Choosing moments to bound the energy of a seven-site cluster with 13 bonds in the Hubbard model

The seven sites have one orbital each, and the 13 bonds are 1–2–…–7, 1–7, 2–6, 3–5, 3–7, 4–6, 4–7 and 5–7. The Hamiltonian is H = −t Σ hᵢⱼ + U Σ nᵢ↑nᵢ↓, where hᵢⱼ = Σσ (c†ᵢσ cⱼσ + h.c.) hops along a bond. Here t = 1 and U = 4, so energies are in units of t.

E₀ is the lowest energy of this finite lattice model with four electrons. Which of 10 families of constraints raise a lower bound on it most cheaply?

Bounds are rounded outwards (lower ones down, upper ones up), and in the table of candidates, shares between 1.5% and 2% are rounded down. Unless stated otherwise, gaps and percentages come from the printed numbers.

The one-electron levels are −3.943, −1, 0 (twice), 1, 1.391 and 2.552, so four free electrons close a shell below a gap of 1.000, at a total of −9.89. With the interaction, the best determinant found, which breaks spin symmetry with |n↑ − n↓| up to 0.79, gives E₀ ≤ −7.7591, and a Lanczos vector of spin 0 over 441 determinants gives E₀ ≤ −8.2395. Their difference, 0.4804, serves as the correlation energy.

A ground state makes the matrix ⟨A†B⟩ positive semidefinite for A, B in any list of operators, and has ⟨A†(Σnᵢ − 4)⟩ = 0, so the least ⟨H⟩ under these conditions is a lower bound. The first list has 1, cᵢσ, nᵢ, nᵢ↑nᵢ↓, cᵢ↑cᵢ↓, the spins Sᵢ and their adjoints. Averaging over spin rotations and the four permutations of the sites that preserve H leaves 92 unknown moments, and the bound is −9.8868, which up to rounding is no better than dropping the interaction. No state has the optimal moments found. They make site 2 empty, single and double with probabilities p₀ = 0.077, p₁ = 0.923 and p₂ = 0.000, for which Cauchy–Schwarz limits √(⟨h₁₂⟩² + ⟨h₂₃⟩² + ⟨h₂₆⟩²) to √(8p₁)(√p₀ + √p₂) = 0.75, yet they have √(1.780² + 0.397² + 0.397²) = 1.87.

At site 2 the equations of motion are
  [c₂↑, H] = −c₁↑ − c₃↑ − c₆↑ + 4n₂↓c₂↑,
  [n₂↓c₂↑, H] = 4n₂↓c₂↑ − (n₂↓c₁↑ − S⁻₂c₁↓ + c†₁↓c₂↑c₂↓) − (n₂↓c₃↑ − S⁻₂c₃↓ + c†₃↓c₂↑c₂↓) − (n₂↓c₆↑ − S⁻₂c₆↓ + c†₆↓c₂↑c₂↓).
They suggest some of these 10 candidates, each taken together with adjoints, spin-rotated images and i ↔ j:
- Hubbard operators: nᵢ↓cᵢ↑ on the 7 sites
- spin-flip hops: c†ᵢ↑cⱼ↓ on the 13 bonds
- triplet pairs: cᵢ↑cⱼ↑ on the 13 bonds
- spin-dressed electrons: Sᶻᵢcⱼ↑ + S⁻ᵢcⱼ↓ on the 13 bonds
- charge-dressed electrons: nᵢcⱼ↑ on the 13 bonds
- spin-3/2 operators: S⁺ᵢcⱼ↓ on the 13 bonds
- exchange operators: Sᵢ·Sⱼ on the 13 bonds
- distant spin dressings: Sᶻᵢcₖ↑ + S⁻ᵢcₖ↓ on the 8 pairs i, k two bonds apart
- distant pairs: cᵢσ cₖσ′ on the 8 pairs i, k two bonds apart
- two-site density matrices: ρ ⪰ 0 on the 13 bonds

Each round tries every candidate left. The table gives the share of the remaining gap that it closes, and in brackets the moments that it adds. Of those that close at least 2% and a third of the round's largest share, the best per added moment is kept. A row ends when its family is kept. We stop after six rounds. Figures for sets whose bounds aren't printed use unrounded values.

candidate | round 1 | round 2 | round 3 | round 4 | round 5 | round 6
Hubbard operators | 72% (34) | 55% (14)
spin-flip hops | 15% (98) | 4% (85) | 6% (85) | 5% (65) | 0% (58) | 0% (58)
triplet pairs | 0% (27) | 1.9% (27) | 0.5% (27) | 0.1% (27) | 0% (27) | 0% (27)
spin-dressed electrons | 0% (169) | 13% (149) | 77% (187) | 73% (250)
charge-dressed electrons | 18% (161) | 19% (141) | 33% (179) | 31% (276) | 41% (297) | 38% (297)
spin-3/2 operators | 0% (155) | 1% (141) | 3% (141) | 0.4% (111) | 14% (0)
exchange operators | 0% (78) | <0.1% (78) | 2% (78) | 0% (73) | 6% (51) | 4% (51)
distant spin dressings | 0% (91) | 0.4% (91) | 57% (108)
distant pairs | 0% (53) | 0.2% (53) | 15% (44) | 0.2% (37) | 0% (37) | 0.3% (37)
two-site density matrices | 47% (20)

round | added | moments | largest block | seconds for the kept set | E₀ ≥ | gap/correlation energy
1 | two-site density matrices | 112 | 10 | 0.07 | −9.1178 | 183%
2 | Hubbard operators | 126 | 10 | 0.07 | −8.6307 | 81%
3 | distant spin dressings | 234 | 19 | 0.1 | −8.4093 | 35%
4 | spin-dressed electrons | 484 | 32 | 0.4 | −8.2861 | 9.7%
5 | spin-3/2 operators | 484 | 32 | 0.4 | −8.2796 | 8.3%
6 | charge-dressed electrons | 781 | 45 | 0.8 | −8.2645 | 5.2%

The spin-dressed electrons work together with the Hubbard operators: they raise the bound by 0.115 in round 2, but by 0.300 in round 3. Once the two-site density matrices are in, the gain from spin-flip hops falls from 0.240 to 0.036. Leaving one family out of the final set multiplies its gap by 1.01 (two-site density matrices), 20 (Hubbard operators), 2.3 (distant spin dressings), 4.7 (spin-dressed electrons), 1.11 (spin-3/2 operators) and 1.60 (charge-dressed electrons).

Here are some uncertified moments of the optima found, beside the symmetry-averaged trial state's. Some spin correlations are left out.

moment | round 1 | round 2 | round 6 | trial state
⟨n₁⟩ | 0.794 | 0.809 | 0.863 | 0.874
⟨n₂⟩ | 0.786 | 0.815 | 0.860 | 0.869
⟨n₃⟩ | 0.386 | 0.406 | 0.356 | 0.350
⟨n₄⟩ | 0.531 | 0.513 | 0.549 | 0.550
⟨n₇⟩ | 0.588 | 0.538 | 0.468 | 0.457
⟨n₁↑n₁↓⟩ | 0.021 | 0.022 | 0.045 | 0.048
⟨n₂↑n₂↓⟩ | 0.021 | 0.029 | 0.054 | 0.057
⟨n₃↑n₃↓⟩ | 0.0005 | 0.013 | 0.015 | 0.015
⟨n₄↑n₄↓⟩ | 0.007 | 0.024 | 0.037 | 0.038
⟨n₇↑n₇↓⟩ | 0.002 | 0.025 | 0.029 | 0.030
⟨h₁₂⟩ | 1.023 | 1.053 | 1.178 | 1.203
⟨h₁₇⟩ | 0.693 | 0.640 | 0.465 | 0.441
⟨h₂₃⟩ | 0.555 | 0.552 | 0.444 | 0.429
⟨h₃₄⟩ | 0.660 | 0.666 | 0.669 | 0.670
⟨h₃₇⟩ | 0.725 | 0.647 | 0.729 | 0.742
⟨h₄₅⟩ | 1.040 | 1.008 | 1.031 | 1.034
⟨h₄₇⟩ | 0.697 | 0.738 | 0.750 | 0.753
⟨S₁·S₂⟩ | – | – | −0.465 | −0.482
⟨S₁·S₇⟩ | – | – | −0.014 | −0.009
⟨S₂·S₃⟩ | – | – | −0.019 | −0.016
⟨S₃·S₄⟩ | – | – | −0.049 | −0.048
⟨S₃·S₇⟩ | – | – | −0.060 | −0.061
⟨S₄·S₅⟩ | – | – | −0.147 | −0.151

With the multipliers checked in interval arithmetic, the families kept give −8.2645 ≤ E₀ ≤ −8.2395. For other values of U, here is the bracket with the first list and Hubbard operators, and the share of it that one more family closes.

U | −8 | −2 | 1 | 2 | 8 | 16
E₀ ≤ | −19.537 | −11.537 | −9.303 | −8.855 | −7.570 | −7.000
E₀ ≥ | −20.160 | −11.701 | −9.367 | −9.057 | −8.314 | −7.925
spin-flip hops | 0% | 0% | 0% | 0% | 0% | 0%
triplet pairs | 0% | 0% | 0% | 0% | 0% | 0%
spin-dressed electrons | 13% | 34% | 74% | 75% | 71% | 63%
charge-dressed electrons | 42% | 48% | 55% | 49% | 34% | 33%
spin-3/2 operators | 0% | 0% | 0% | 0% | 0% | 0%
exchange operators | 0% | 0% | 0% | 0% | 0% | 0%
distant spin dressings | 17% | 37% | 56% | 53% | 44% | 40%
distant pairs | 0% | 0% | 0% | 0% | 0% | 1%
two-site density matrices | 4% | 2% | 13% | 14% | 16% | 16%